The vertical singlet–triplet gap of HSeN, by partitioning

HSeN lies in the yz plane, with z pointing from Se to N and H on the +y side. It has Se–H = 1.49 Å, Se–N = 1.82 Å and ∠HSeN = 95°. Ĥ is the Coulomb Hamiltonian of 12 electrons (30 more are frozen) in 9 orbitals: 12a′² 13a′² 14a′² 15a′² 5a″² 16a′¹ 6a″¹ of Hartree–Fock (ROHF) in cc-pVDZ, and the 2 virtual combinations closest to the STO-3G space. Its rounded integrals define a finite-basis problem, not the continuum one. Energies are in mEh, with totals counted from E(ROHF) = −2454.760 Eh. The spin-averaged Fock levels are 12a′ −1098 (60% on N), 13a′ −838 (53% on Se), 14a′ −543 (49% on Se), 15a′ −470 (54% on Se), 5a″ −407 (93% on Se), 16a′ −190 (97% on N), 6a″ −162 (93% on N), 17a′ 269 (57% on Se) and 18a′ 349 (47% on Se). Percentages are uncertified weights of orbitals on atoms and, below, of vectors in excitations i → a of the ROHF determinant (only the largest are listed). The active orbitals are then relaxed to minimize the mean energy of the two states below (CASSCF), and keep their names.

Bound G = E(triplet) − E(singlet) between the lowest states of each spin in these orbitals (labels in Cs), from growing sets of perturbatively selected configurations. Bounds are rounded outwards. Widths are taken from the printed bounds; other table entries, intermediate steps and diagnostics use unrounded values.

As an exception, the bounds on G come from the printed bounds on the two energies. The Ritz bound U is rounded up.

Each set starts from the heaviest configuration in its spin's lowest state, as found by an untimed diagonalization. The kept configurations give a Ritz bound U, with residual r. Replacing Ĥ's block among the others by anything smaller gives a lower bound, as a small Schur complement. Two choices are a flat floor q, and a scaled diagonal U + κ(D − U), with D each configuration's mean energy. The best q and κ are found from that whole block, and proved by Cholesky factorizations. For small r, the scaled bound is usually about U − e₂/κ, where e₂ = Σr²/(D − U) is the second-order correction.

The singlet (1316 ¹A′ states) starts from 6a″ → 16a′. Left outside is a state that is 90% 16a′ → 6a″, too low for a useful κ. With a residual norm of 306.02 and q = 61, the flat bound is 65.49 − √(4.49² + 306.02²) ≈ −240.6.
kept | ms | U | ‖r‖ | q | flat bound | e₂ | κ | scaled bound | state that limits κ
1 | 230 | 70.0 | 306 | 61 | −240.6 | – | – | – | 90% 16a′ → 6a″
7 | 470 | 40.3 | 282 | 166 | −232.7 | 74.0 | 0.33 | −150.5 | 43% 15a′ → 6a″
24 | 500 | −2.3 | 224 | 166 | −225.9 | 35.4 | 0.37 | −91.1 | 25% 15a′ → 6a″
87 | 430 | −29.8 | 128 | 168 | −199.7 | 9.68 | 0.39 | −62.7 | 19% 15a′ → 6a″
242 | 450 | −37.4 | 76.6 | 177 | −207.2 | 2.87 | 0.47 | −45.0 | 61% 15a′ → 6a″
592 | 850 | −40.09 | 31.1 | 570 | −41.99 | 0.401 | 0.63 | −40.78 | 26% 14a′² 15a′ → 16a′ 6a″ 17a′
With 242 kept, the scaled bound is 4.5 under the uncertified −40.510, and the flat one 170. Plain U − e₂ is no bound: with 7 kept it gives −33.7, above that −40.510.

The triplet (1722 ³A″ states) starts from ROHF's occupations. Its largest second-order terms are 5.56 (15a′² → 17a′²), 4.44 (15a′ 5a″ → 6a″ 17a′) and 4.42 (14a′ 15a′ → 17a′ 18a′). With a residual norm of 257.01 and q = 73, the flat bound is 38.07 − √(34.93² + 257.01²) ≈ −221.4.
kept | ms | U | ‖r‖ | q | flat bound | e₂ | κ | scaled bound | state that limits κ
1 | 1100 | 3.2 | 257 | 73 | −221.4 | 60.4 | 0.20 | −163.9 | 60% 15a′ → 16a′
14 | 1000 | −10.2 | 228 | 77 | −200.4 | 44.4 | 0.24 | −136.2 | 58% 15a′ → 16a′
30 | 1000 | −27.7 | 186 | 80 | −188.0 | 27.3 | 0.28 | −116.1 | 56% 15a′ → 16a′
105 | 970 | −46.0 | 122 | 91 | −203.6 | 9.73 | 0.34 | −77.3 | 51% 15a′ → 16a′
306 | 970 | −55.5 | 55.9 | 468 | −63.6 | 1.58 | 0.53 | −59.0 | 17% 14a′ 15a′ 5a″ → 16a′ 6a″ 17a′
780 | 1800 | −56.93 | 22.2 | 578 | −57.84 | 0.207 | 0.61 | −57.30 | 15% 15a′ 5a″² → 16a′ 17a′²
With 306 kept, the scaled bound is 1.9 under the uncertified −57.145, and the flat one 6.5. Plain U − e₂ is no bound: with 14 kept it gives −54.6, above that −57.145. Ignoring the signs outside the kept 306, as Gershgorin's discs do, would cut κ from 0.53 to −0.97.

Factorizations show that no other symmetry of either spin in this space falls below its bound. Row by row, with the better lower bound, G lies in [−233.9, 243.8], [−176.5, 140.3], [−113.8, 63.4], [−47.5, 16.7], [−21.6, −10.5] and [−17.21, −16.15]. The last is [−0.469, −0.439] eV, with a width of 6.4% of the uncertified |G| = 16.64 mEh. In this space the triplet is lower, as row 5 is the first to show.

Varying ∠HSeN, with new orbitals and about 45% kept:
∠HSeN | singlet | energy | triplet | energy | G
90° | ¹A′, 75% 6a″ → 16a′ | [−35.33, −34.74] | ³A″, 92% ROHF's occupations | [−56.64, −56.30] | [−21.90, −20.97]
95° | ¹A′, 74% 6a″ → 16a′ | [−40.78, −40.09] | ³A″, 92% ROHF's occupations | [−57.30, −56.93] | [−17.21, −16.15]
110° | ¹A′, 72% 6a″ → 16a′ | [−46.06, −45.46] | ³A″, 91% ROHF's occupations | [−52.76, −52.38] | [−7.30, −6.32]
130° | ¹A′, 67% 6a″ → 16a′ | [−32.15, −31.29] | ³A″, 89% ROHF's occupations | [−34.41, −33.79] | [−3.12, −1.64]
150° | ¹A′, 61% 6a″ → 16a′ | [0.3, 1.5] | ³A″, 84% ROHF's occupations | [−6.66, −5.77] | [−8.16, −6.07]
170° | ¹A′, 49% 6a″ → 16a′ | [47.3, 48.9] | ³A″, 71% ROHF's occupations | [25.2, 26.6] | [−23.7, −20.7]

So G is higher at 130° than at any other value shown.